Which occupied and virtual blocks of T1 and T2 matter: 8 electrons in 6 orbitals of thionyl imide with its N–S–O angle at 180°

Thionyl imide (HNOS, SMILES N=S=O), with its N–S–O angle set to 180°. Bond lengths in Å: N–S 1.52; S–O 1.44; N–H 1.01. We keep 8 electrons in 6 localized RHF/cc-pVDZ orbitals, and freeze the other 24. Filled in the mean field: 1 = σ(N–H), 2 = sp(S), 3 = p(O), 4 = π(N–S). Empty: 5 = π*(N–S–O), 6 = σ*(N–H).

H = Σ h_pq E_pq + ½ Σ (pq|rs)(E_pq E_rs − δ_qr E_ps), where E_pq = a_p†a_q + b_p†b_q, and a and b annihilate up and down electrons. Our bounds are for this finite model, defined by these rounded integrals, with h_pq = h_qp, (pq|rs) = (qp|rs) = (rs|pq) and all others zero. Repulsion integrals under 4 were replaced by their mean field. All energies are in millihartree.
h11 = −3578, h22 = −3107, h33 = −2737, h44 = −3038, h55 = −2747, h66 = −2313, h12 = −75, h16 = −318, h26 = −5, h34 = −28, h35 = 119, h45 = −93
(11|11) = 788, (11|22) = 299, (11|33) = 189, (11|44) = 451, (11|55) = 396, (11|66) = 672, (22|22) = 606, (22|33) = 332, (22|44) = 369, (22|55) = 383, (22|66) = 266, (33|33) = 652, (33|44) = 246, (33|55) = 351, (33|66) = 176, (44|44) = 475, (44|55) = 425, (44|66) = 394, (55|55) = 430, (55|66) = 349, (66|66) = 656
(14|14) = 35, (15|15) = 28, (16|16) = 154, (23|23) = 8, (24|24) = 29, (25|25) = 36, (34|34) = 14, (35|35) = 78, (45|45) = 123, (46|46) = 13, (56|56) = 13
(11|12) = −8, (11|16) = 70, (11|26) = 10, (11|34) = −47, (11|35) = −64, (11|45) = 146, (22|16) = 26, (22|26) = −7, (22|34) = 24, (22|35) = −32, (22|45) = −73, (33|12) = −4, (33|16) = 19, (33|26) = −4, (33|34) = 22, (33|35) = 135, (33|45) = −57, (44|16) = 87, (44|34) = −22, (44|35) = −62, (44|45) = 59, (55|16) = 80, (55|34) = −6, (55|35) = −23, (55|45) = 25, (66|12) = −9, (66|26) = 13, (66|34) = −39, (66|35) = −53, (66|45) = 122
(13|14) = −9, (13|15) = −8, (13|46) = −4, (13|56) = −5, (14|15) = 30, (14|24) = 5, (14|25) = −4, (14|36) = −4, (14|46) = 16, (14|56) = 18, (15|24) = 6, (15|25) = −6, (15|36) = −4, (15|46) = 15, (15|56) = 17, (16|26) = −5, (16|34) = −14, (16|35) = −17, (16|45) = 50, (23|24) = 12, (23|25) = −15, (24|25) = −31, (26|45) = 4, (34|45) = −38, (35|45) = −17, (46|56) = 12

We want the energy E of the lowest singlet to within 0.15, using only some blocks of the three-index conditions. A block takes each factor from one class of the mean field's orbitals: occupied (o), {1,2,3,4}; virtual (v), {5,6}. The variational 2-RDM (two-electron reduced density matrix) lower bound, or bootstrap, is a semidefinite program. Its unknowns are the one- and two-body moments (expectation values), and it minimizes ⟨H⟩ under conditions that the true state meets. The moments that it finds, the minimizer, need not be those of any state. They can be taken real, and averaged over spin rotations and the changes of orbitals' signs that leave H unchanged. We start with the sum rules ⟨N⟩ = 8, ⟨E_pq N⟩ = 8⟨E_pq⟩ and ⟨S²⟩ = 0, and with ⟨O†O⟩ ≥ 0 for every O that removes two electrons (the P condition), adds two (Q) or moves one (G). At each step we try further conditions, shortlist them, and from that list keep the cheapest that meets the target, or else the cheapest that gains at least half as much as the best. A new block can be a matrix of its own, or share one with other blocks, which adds the entries between them. If it joins the last matrix that we kept, we count only the rise in cost.

For orbital 1, say, α1 = a1†a1, β1 = b1†b1, α1′ = 1 − α1, n1 = E11, m1 = 2 − n1, S1 is its spin, and z1 and d1 project on zero and double occupation. A configuration lists the number of electrons in each orbital. The upper bound comes from a trial state, here the lowest singlet eigenvector, at −15074.675. Its main configurations, with their weights rounded down, are 222200 94.8%, 222020 2.9%, 221120 0.53%, 022202 0.53%, 220220 0.52%, 122111 0.25%. Numbers are computed in floating point unless they are called proved. Proved bounds are rounded outwards. Unproved energies and gains can be off by 1 in their last digit, as we round them so that they add up. Working uses the printed numbers, an expectation value given without working uses the unrounded moments, and a 0 may be a small number rounded.

Step 1. P, Q and G give −15076.540, which leaves a gap of 1.865. We show a few of the moments, rounded, in units of 10⁻⁴. We mostly pick ones that differ a lot from the trial state's, or that a test below depends on.
moment | meaning | trial state | minimizer
z1 | σ(N–H) empty | 58 | 71
m1m4 | holes in σ(N–H) times holes in π(N–S) | 35 | 76
m1n5 | holes in σ(N–H) times electrons in π*(N–S–O) | 53 | 123
m1n6 | holes in σ(N–H) times electrons in σ*(N–H) | 257 | 301
n5n6 | electrons in π*(N–S–O) times electrons in σ*(N–H) | 42 | 127
S1·S5 | spin correlation of σ(N–H) and π*(N–S–O) | 7 | 12
E61² | a pair from σ(N–H) to σ*(N–H) | −1491 | −1601
Against the trial state, the minimizer changes the terms of H that move no electrons by +2.30. Among the others, it saves most on moving a pair from σ(N–H) to σ*(N–H) (−1.70), then two electrons from σ(N–H) and π(N–S) to π*(N–S–O) and σ*(N–H) (−0.81), then a pair from σ(N–H) to π*(N–S–O) (−0.64).
With K = n5 + n6 electrons excited, ⟨K(K − 1)⟩/⟨K⟩ would be 1 for double excitations alone. It is 1.02 in the trial state and 1.19 in the minimizer, whose excitations come in larger bunches.

To find the numbered tests, we scan thousands of simple three-index inequalities at the minimizer, and pick a few that it breaks, favouring short ones with a large estimated gain.

Erdahl's T2 condition is ⟨O†O + OO†⟩ ≥ 0 for any sum O of products of a creator followed by two annihilators. The three-body terms cancel.
(1) This tests the amplitude for moving two electrons from σ(N–H) and π*(N–S–O) to π(N–S) and σ*(N–H) with the T2 operators u = a4†a1a6, v = b5†a6b6 and w = b1†b4a6, writing (u,v) for ⟨u†v + vu†⟩.
(u,u) = ⟨α1α4′α6 + α1′α4α6′⟩ = ⟨½ m1 − ¼ m1m4 − ¼ m1n6 + ¼ m4n6 − ⅓ S1·S4 + ⅓ S1·S6 − ⅓ S4·S6⟩ = ½(161) − ¼(76) − ¼(301) + ¼(81) − ⅓(−10) + ⅓(−14) − ⅓(10) ≈ 1.8
(v,v) = ⟨β5′α6β6 + β5α6′β6′⟩ = ⟨½ n5 + d6 − ½ n5n6⟩ = ½(897) + 70 − ½(127) = 455
(w,w) = ⟨β1′β4α6 + β1β4′α6′⟩ = ⟨½ m4 − ¼ m1m4 + ¼ m1n6 − ¼ m4n6 − ⅓ S1·S4 + ⅓ S1·S6 − ⅓ S4·S6⟩ = ½(693) − ¼(76) + ¼(301) − ¼(81) − ⅓(−10) + ⅓(−14) − ⅓(10) ≈ 378
(u,v) = ⟨−a4†b6†b5a1⟩ = ⟨−⅓ E41E65 − ⅙ E61E45⟩ = −⅓(−289) − ⅙(240) ≈ 56
(u,w) = ⟨a4†b4†b1a1⟩ = ⟨½ E41²⟩ = ½(79) = 39.5
(v,w) = ⟨−b1†b6†b5b4⟩ = ⟨−⅙ E14E65 + ⅙ E64E15⟩ = −⅙(−18) + ⅙(−14) ≈ 0.7
For O = 14u − 2v − w, (O,O) = 196(1.8) + 4(455) + 378 − 56(56) − 28(39.5) + 4(0.7) ≈ −1688, which is impossible. The trial state gives 923.

T2′ extends T2 by letting each of its two squares add its own single annihilators, on any of the same orbitals, to O.
(2) This tests the amplitude for moving two electrons from σ(N–H) and π*(N–S–O) to π(N–S) and σ*(N–H) with the T2′ operators u = a1E15, v = m1a5 and w = E16a4.
(u,u) = ⟨m1 − z1 − 2 S1·S5⟩ = 161 − 71 − 2(12) = 66
(v,v) = ⟨m1 + 2 z1⟩ = 161 + 2(71) = 303
(w,w) = ⟨m4 − ½ m1m4 + ½ m1n6 − ½ m4n6 − 2 S1·S6⟩ = 693 − ½(76) + ½(301) − ½(81) − 2(−14) = 793
(u,v) = ⟨½ m1 + z1⟩ = ½(161) + 71 = 151.5
(u,w) = ⟨½ E41E65⟩ = ½(−289) = −144.5
(v,w) = ⟨−½ E61E45⟩ = −½(240) = −120
For O = 9u − 4v + w, (O,O) = 81(66) + 16(303) + 793 − 72(151.5) + 18(−144.5) − 8(−120) = −1562, which is impossible. The trial state gives 432.

T1 is like T2, but for products of three annihilators.
A condition's cost is its number of Lagrange multipliers: one for an equation or inequality, and r(r + 1)/2 for each spin block with r rows, which makes 2034 for P, Q and G. Its least eigenvalue is that of its matrix at the current minimizer, in the moments' units, with a row for each distinct product of operators. Its gain is the rise in the bound when we add it and solve again.
condition | cost | least eigenvalue | gain
T1 on ooo | 220 | 9508 | 0.000
T1 on oov | 606 | −14 | 0.488
T1 on ovv | 146 | −9.8 | 0.287
T1 on vvv | 3 | 9518 | 0.000
T2 on o†oo | 2380 | −0.85 | 0.008
T2 on o†ov | 2608 | −23 | 1.182
T2 on o†vv | 146 | 9496 | 0.000
T2 on v†oo | 606 | 9486 | 0.000
T2 on v†ov | 664 | −16 | 0.490
T2 on v†vv | 39 | 0.91 | 0.000
We keep T2 on o†ov, and the gap falls to 0.683.

Step 2.
moment | meaning | trial state | minimizer
m1n5 | holes in σ(N–H) times electrons in π*(N–S–O) | 53 | 107
n5n6 | electrons in π*(N–S–O) times electrons in σ*(N–H) | 42 | 108
E54² | a pair from π(N–S) to π*(N–S–O) | −3366 | −3398
E51E56 | electrons from σ(N–H) to π*(N–S–O) and from σ*(N–H) to π*(N–S–O) | 1 | −16
E61E54 | electrons from σ(N–H) to σ*(N–H) and from π(N–S) to π*(N–S–O) | −792 | −854

(3) This tests the amplitude for moving two electrons from σ(N–H) and σ*(N–H) to π*(N–S–O) with the T2′ operators u = E51a6, v = n6a5 and w = m1a5.
(u,u) = ⟨n6 + ½ m1n5 − ½ m1n6 − ½ n5n6 − 2 S1·S5⟩ = 154 + ½(107) − ½(265) − ½(108) − 2(7) = 7
(v,v) = ⟨n6 + 2 d6⟩ = 154 + 2(60) = 274
(w,w) = ⟨m1 + 2 z1⟩ = 151 + 2(58) = 267
(u,v) = ⟨−½ E51E56⟩ = −½(−16) = 8
(u,w) = ⟨½ E51E56⟩ = ½(−16) = −8
(v,w) = ⟨m1n6⟩ = 265
For O = 3u − 2v + 2w, (O,O) = 9(7) + 4(274) + 4(267) − 12(8) + 12(−8) − 8(265) = −85, which is impossible. The trial state gives 142.

(4) This tests the amplitude for moving two electrons from σ(N–H) and σ*(N–H) to π*(N–S–O) with the T2 operators u = b5†a1a6, v = b6†a5a6 and w = b6†a4a6.
(u,u) = ⟨α1β5′α6 + α1′β5α6′⟩ = ⟨½ n6 + ¼ m1n5 − ¼ m1n6 − ¼ n5n6 + ⅓ S1·S5 + ⅓ S1·S6 + ⅓ S5·S6⟩ = ½(154) + ¼(107) − ¼(265) − ¼(108) + ⅓(7) + ⅓(−13) + ⅓(−21) = 1.5
(v,v) = ⟨α5α6β6′ + α5′α6′β6⟩ = ⟨½ n6 − d6 + ⅔ S5·S6⟩ = ½(154) − 60 + ⅔(−21) = 3
(w,w) = ⟨α4α6β6′ + α4′α6′β6⟩ = ⟨½ n6 − d6 + ⅔ S4·S6⟩ = ½(154) − 60 + ⅔(6) = 21
(u,v) = ⟨−a5†b5†b6a1⟩ = ⟨−½ E51E56⟩ = −½(−16) = 8
(u,w) = ⟨−a1†b6†b5a4⟩ = ⟨−⅓ E14E65 − ⅙ E64E15⟩ = −⅓(−23) − ⅙(4) = 7
(v,w) = ⟨a5†a4α6 − a5†a4β6⟩ = ⟨−⅙ E54n6 − ⅓ E64E56⟩ = −⅙(7) − ⅓(−2) = −0.5
For O = 3u − 3v − w, (O,O) = 9(1.5) + 9(3) + 21 − 18(8) − 6(7) + 6(−0.5) = −127.5, which is impossible. The trial state gives 61.

From here on we list a block on its own only if its least eigenvalue is negative, and among the six lowest for single blocks. We try only a few shared matrices: up to five that add a block to the last matrix that we kept and, from step 3, up to two that pair new blocks of the other type, T1 or T2. Where there are more to choose from, we compare their least eigenvalues, and favour low ones. We solve with 14 conditions, and list 7.
condition | cost | least eigenvalue | gain
T1 on oov | 606 | −0.98 | 0.017
T2 on v†ov | 664 | −0.90 | 0.003
T2 on o†ov and o†oo in one matrix | 7244 | −4.2 | 0.115
T2 on o†ov and o†vv in one matrix | 1298 | −1.3 | 0.033
T2 on o†ov and v†oo in one matrix | 3038 | −7.8 | 0.258
T2 on o†ov and v†ov in one matrix | 3224 | −7.8 | 0.193
T2 on o†ov and v†vv in one matrix | 615 | −2.8 | 0.070
The last addition has cut the gain of T1 on oov from 0.488 to 0.017. We keep T2 on o†ov and v†oo in one matrix, and the gap falls to 0.425.

Step 3.
moment | meaning | trial state | minimizer
m3n6 | holes in p(O) times electrons in σ*(N–H) | 7 | 18
n5n6 | electrons in π*(N–S–O) times electrons in σ*(N–H) | 42 | 59
E54 | an electron from π(N–S) to π*(N–S–O) | −257 | −275
E51E56 | electrons from σ(N–H) to π*(N–S–O) and from σ*(N–H) to π*(N–S–O) | 1 | −16
E61E54 | electrons from σ(N–H) to σ*(N–H) and from π(N–S) to π*(N–S–O) | −792 | −847

(5) This tests the amplitude for moving two electrons from σ(N–H) and σ*(N–H) to π*(N–S–O) with the T2 operators u = b6†a5a6, v = b5†a1a6 and w = b1†a4a6.
(u,u) = ⟨α5α6β6′ + α5′α6′β6⟩ = ⟨½ n6 − d6 + ⅔ S5·S6⟩ = ½(153) − 60 + ⅔(−19) ≈ 3.8
(v,v) = ⟨α1β5′α6 + α1′β5α6′⟩ = ⟨½ n6 + ¼ m1n5 − ¼ m1n6 − ¼ n5n6 + ⅓ S1·S5 + ⅓ S1·S6 + ⅓ S5·S6⟩ = ½(153) + ¼(67) − ¼(265) − ¼(59) + ⅓(8) + ⅓(−14) + ⅓(−19) ≈ 3.9
(w,w) = ⟨β1′α4α6 + β1α4′α6′⟩ = ⟨½ m4 − ¼ m1m4 + ¼ m1n6 − ¼ m4n6 + ⅓ S1·S4 + ⅓ S1·S6 + ⅓ S4·S6⟩ = ½(685) − ¼(37) + ¼(265) − ¼(42) + ⅓(−16) + ⅓(−14) + ⅓(7) ≈ 381
(u,v) = ⟨−a5†b5†b6a1⟩ = ⟨−½ E51E56⟩ = −½(−16) = 8
(u,w) = ⟨−a4†b6†b1a5⟩ = ⟨−⅙ E41E65 − ⅓ E61E45⟩ = −⅙(−256) − ⅓(230) = −34
(v,w) = ⟨−a4†b5†b1a1⟩ = ⟨−½ E41E51⟩ = −½(−4) = 2
For O = 9u − 7v + w, (O,O) = 81(3.8) + 49(3.9) + 381 − 126(8) + 18(−34) − 14(2) ≈ −768, which is impossible. The trial state gives 358.

(6) This tests the amplitude for moving two electrons from σ(N–H) and σ*(N–H) to π*(N–S–O) with the T2′ operators u = E51a6, v = a1E15 and w = m1a5.
(u,u) = ⟨n6 + ½ m1n5 − ½ m1n6 − ½ n5n6 − 2 S1·S5⟩ = 8
(v,v) = ⟨m1 − z1 − 2 S1·S5⟩ = 79
(w,w) = ⟨m1 + 2 z1⟩ = 273
(u,v) = ⟨−½ E51E56⟩ = 8
(u,w) = ⟨½ E51E56⟩ = −8
(v,w) = ⟨½ m1 + z1⟩ = 136
For O = 2u − 2v + w, (O,O) = 4(8) + 4(79) + 273 − 8(8) + 4(−8) − 4(136) = −19, which is impossible. The trial state gives 89.

We solve with 14 conditions, and list 7.
condition | cost | least eigenvalue | gain
T1 on oov | 606 | −0.22 | 0.002
T2 on o†ov, v†oo and o†oo in one matrix | 9580 | −2.9 | 0.094
T2 on o†ov, v†oo and o†vv in one matrix | 1858 | −2.0 | 0.038
T2 on o†ov, v†oo and v†ov in one matrix | 4440 | −8.6 | 0.234
T2 on o†ov, v†oo and v†vv in one matrix | 895 | −0.92 | 0.028
T1 on oov and ovv in one matrix | 1312 | −2.4 | 0.069
T1 on ooo and oov in one matrix | 1514 | −0.23 | 0.002
We keep T2 on o†ov, v†oo and v†ov in one matrix, and the gap falls to 0.191.

Step 4. The unit is now 10⁻⁵.
moment | meaning | trial state | minimizer
n6 | electrons in σ*(N–H) | 1453 | 1499
m1m3 | holes in σ(N–H) times holes in p(O) | 68 | 110
m3n6 | holes in p(O) times electrons in σ*(N–H) | 68 | 114
E61² | a pair from σ(N–H) to σ*(N–H) | −14906 | −14996
E61E54 | electrons from σ(N–H) to σ*(N–H) and from π(N–S) to π*(N–S–O) | −7918 | −8144
Against the trial state, the minimizer changes the terms of H that move no electrons by +0.501. Among the others, it saves most on moving two electrons from σ(N–H) and π(N–S) to π*(N–S–O) and σ*(N–H) (−0.198), then a pair from σ(N–H) to σ*(N–H) (−0.139), then an electron from σ(N–H) to σ*(N–H) (−0.082).

We solve with 12 conditions, and list 5.
condition | cost | least eigenvalue | gain
T2 on o†ov, v†oo, v†ov and o†oo in one matrix | 12012 | −15 | 0.079
T2 on o†ov, v†oo, v†ov and o†vv in one matrix | 2434 | −8.8 | 0.051
T2 on o†ov, v†oo, v†ov and v†vv in one matrix | 1183 | −15 | 0.048
T1 on ooo and ovv in one matrix | 702 | −7.2 | 0.009
T1 on oov and ovv in one matrix | 1312 | −1.3 | 0.001
We keep T2 on o†ov, v†oo, v†ov and v†vv in one matrix, and the gap falls to 0.143.

These four additions cost 11269, and meet the target. For comparison, P, Q and G would leave 0.411 with all of T1 at a cost of 2695, or 0.018 with all of T2′ at a cost of 30201.

For the conditions that we kept, the Lagrange multipliers write H as a constant plus terms with nonnegative expectation values (a sum-of-squares certificate, too long to print). Rounding them and the trial state, checking in exact arithmetic and rounding the result outwards proves −15074.819 ≤ E ≤ −15074.675.
Evaluating the certificate in the trial state shows where the remaining gap is, rounded so as to add up: 0.002 in P, 0.015 in Q, 0.066 in G and 0.060 in T2 on o†ov, v†oo, v†ov and v†vv in one matrix.